Delsarte–Yudin bounds for 120 particles on the sphere S² with the inverse-cube repulsion 1/r³

N = 120 classical particles lie on the unit sphere in ℝ³, and r is the chord between two. The energy E sums 1/r³ over all 7140 pairs, and E₀ is its minimum.

Bounds are rounded outwards (lower ones down, upper ones up). Gaps come from the printed bounds, and shares of the gap are rounded so that they add up.

With t = x·y = 1 − r²/2, a pair has f(t) = 1/(2 − 2t)^(3/2). The zonal polynomials of S² are P₁ = t, P₂ = (3t² − 1)/2, P₃ = (5t³ − 3t)/2, P₄ = (35t⁴ − 30t² + 3)/8, P₅ = (63t⁵ − 70t³ + 15t)/8, P₆ = (231t⁶ − 315t⁴ + 105t² − 5)/16, … By the addition theorem, each structure factor S_k = 1 + (1/60) Σ_pairs P_k(t) is a sum of squares. For h = Σ c_k P_k,
E = 7200 c₀ − 60 h(1) + Σ_pairs (f − h) + 60 Σ_(k≥1) c_k S_k,
so E₀ ≥ 7200 c₀ − 60 h(1) if h ≤ f and c₁, c₂, … ≥ 0.

Where should h touch f? The uniform moments are ⟨t^j⟩ = 0, 1/3, 0, 1/5, 0, 1/7, 0, 1/9, 0, … If S₁ to S_m vanished, a particle's 119 partners would have Σ t^j = 120⟨t^j⟩ − 1 = −1, 39, −1, 23, −1, 113/7, −1, 37/3, −1, … up to j = m. Rule m, the Gauss or Radau quadrature for these sums, puts w partners at each root t of a polynomial. As f's derivatives are nonnegative, its Hermite interpolant there is an h ≤ f. Each has c_k ≥ 0, and proves E₀ ≥ 60 Σ w f. The last column is the rule's own 1 + Σ w P_(m+1)(t), which no real configuration can make negative. The table skips some m, and its entries are calculated from the unrounded t and w.
m | polynomial | t (w) | f(t) | lower bound | S_(m+1)
1 | 119t + 1 | −0.008 (119) | 0.3491 | 2492 | −58
2 | (t + 1)(59t − 19) | −1 (29.74), 0.322 (89.26) | 0.1250, 0.6333 | 3614 | −64
3 | 58t² + t − 19 | −0.581 (59.48), 0.564 (59.52) | 0.1778, 1.227 | 5017 | −45
4 | (t + 1)(95t² − 36t − 19) | −1 (13.21), −0.296 (60.95), 0.675 (44.83) | 0.1250, 0.2396, 1.910 | 6112 | −48
5 | 185t³ + 5t² − 109t − 1 | −0.777 (33.03), −0.009 (52.85), 0.759 (33.12) | 0.1493, 0.3487, 2.985 | 7334 | −37
7 | 182t⁴ + 7t³ − 153t² − 3t + 15 | −0.863 (20.66), −0.347 (38.74), 0.327 (38.76), 0.844 (20.84) | 0.1391, 0.2263, 0.6401, 5.727 | 9346 | −32
13 | degree 7 | −0.950 (7.65), −0.746 (16.52), −0.415 (22.56), −0.015 (24.7), 0.385 (22.59), 0.716 (16.66), 0.926 (8.31) | 0.1298, 0.1533, 0.2100, 0.3456, 0.7324, 2.341, 17.61 | 13126 | −21
18 | degree 10 | −1 (1.14), −0.931 (6.88), …, 0.589 (14.42), 0.799 (10.63), 0.939 (6.09) | 0.1250, 0.1318, …, 1.342, 3.926, 23.56 | 13932 | −8.3
19 | degree 10 | −0.976 (3.62), −0.878 (8.16), …, 0.599 (13.8), 0.802 (10.35), 0.939 (6.04) | 0.1272, 0.1374, …, 1.394, 4.011, 23.73 | 13947 | 1.2
At m = 20, the rule has a root outside (−1, 1). Rule 19 has S₂₁ = 24, S₂₂ = 0.52, S₂₃ = −9.9, S₂₄ = 1.5, S₂₅ = −1.9.

For an explicit h of degree 5, round the nodes to −0.8, −0.8, 0, 0, 0.8, 0.8 (doubled where h is tangent). Calculated unrounded and shown to 5 decimals, f's divided differences are
order 0: 0.1464, 0.1464, 0.35355, 0.35355, 3.95285, 3.95285
order 1: 0.122, 0.25894, 0.53033, 4.49912, 29.64635
order 2: 0.17117, 0.33924, 4.96098, 31.43404
order 3: 0.21008, 2.88859, 33.09133
order 4: 1.67407, 18.87671
order 5: 10.75165
h = 0.1464 + 0.122(t + 0.8) + 0.17117(t + 0.8)² + 0.21008(t + 0.8)²t + 1.67407(t + 0.8)²t² + 10.75165(t + 0.8)²t²(t − 0.8)
= 0.35355 + 0.53033t − 3.92614t² − 3.99247t³ + 10.27539t⁴ + 10.75165t⁵
= 1.09992 + 2.7427 P₁ + 3.25423 P₂ + 3.18153 P₃ + 2.34866 P₄ + 1.36529 P₅.
Here f − h = (t + 0.8)²t²(t − 0.8)² f⁽⁶⁾(ξ)/720 ≥ 0, h(1) = 13.9923 and E₀ ≥ 7079.

Rule 19 violates S₂₃ ≥ 0. Linear programs go further, with h ≤ f proved in interval arithmetic.
degree | k > 19 held at S_k ≈ 0 | nearest shells t (w) with w ≥ 0.01, uncertified | lower bound | next S_k ≤ −0.002 (k ≤ 48) | seconds
23 | 23 | 0.602 (13.62), 0.802 (10.29), 0.94 (6.03) | 13949.9 | S₂₄ = −7.1 | 0.09
24 | 22, 23, 24 | 0.603 (13.47), 0.803 (10.26), 0.94 (6.02) | 13951.0 | S₂₅ = −12 | 0.2
25 | 22, 23, 24, 25 | 0.609 (12.89), 0.804 (10.15), 0.94 (6.01) | 13954.1 | S₂₆ = −10 | 0.2
26 | 22, 23, 24, 25, 26 | 0.617 (11.86), 0.805 (10.03), 0.94 (6) | 13956.8 | S₂₇ = −13 | 0.1
48 | 22, 23, 24, 25, 26, 27, 28, 29, 30, 31, 32, 33, 34, 37, 38, 39, 40, 43, 44, 45, 46, 47, 48 | 0.768 (5.63), 0.825 (5.53), 0.94 (5.87) | 13976.6 | – | 0.3

The best of 1000 numerical descents has, numerically, the point group Cs, 68 kinds of site and the Delaunay coordinations 5 (×12), 6 (×108), with t from −1 to 0.949. Its verified energy gives 13976.6 ≤ E₀ ≤ 14049.0. Relative to the upper bound, the gap is 82% at degree 1, 74% at 2, 64% at 3, 56% at 4, 48% at 5, 33% at 7, 6.6% at 13, 0.83% at 18, 0.73% at 19, 0.71% at 23, 0.70% at 24, 0.68% at 25, 0.66% at 26 and 0.52% at 48.

Of the remaining gap of 72.4, Σ (f − h) supplies 48.6% (all shares are uncertified, and from unrounded values). Here the trial's pairs are assigned to the relaxed optimum's nearest shell in t, for the first 7 of 22:
r | partners, relaxed | partners, trial | share of gap
0.346 | 5.87 | 5.9 | 45.2%
0.592 | 5.53 | 5.73 | 2.7%
0.681 | 5.63 | 5.62 | 0.4%
0.886 | 10.2 | 10.25 | 0.3%
0.995 | 5.22 | 5.7 | under 0.1%
1.142 | 7.96 | 5.72 | under 0.1%
1.187 | 6.01 | 7.92 | under 0.1%
The S_k supply 51.4%, with 20.9% from those that the next table leaves out. Forbidding P_k at degree 48 adds the last column to the relative gap. A 0 means zero within the solvers' tolerance.
k | c_k | relaxed S_k | trial S_k | share of gap | loss
1 | 7.77 | 0 | 3.7×10⁻⁶ | under 0.1% | 90%
2 | 10.9 | 0 | 4.0×10⁻⁵ | under 0.1% | 78%
16 | 0.889 | 0 | 0.096 | 7.0% | 2.0%
17 | 0.470 | 0 | 0.058 | 2.3% | 1.1%
18 | 0.203 | 0 | 0.31 | 5.2% | 0.36%
19 | 0.0571 | 0 | 1.2 | 5.9% | 0.062%
20 | 0 | 11 | 11 | 0% | 0
21 | 0 | 6.3 | 1.8 | 0% | 0
22 | 0.0303 | 0 | 1.7 | 4.4% | 0.048%
24 | 0.105 | 0 | 0.66 | 5.7% | 0.11%

No slack term can exceed the gap, so a ground state has every r ≥ 0.18 (by interval bounds on the last f − h; the trial's least is 0.320) and S₁ ≤ 72.4/(60c₁) ≤ 0.16, or |Σx| ≤ 4.4.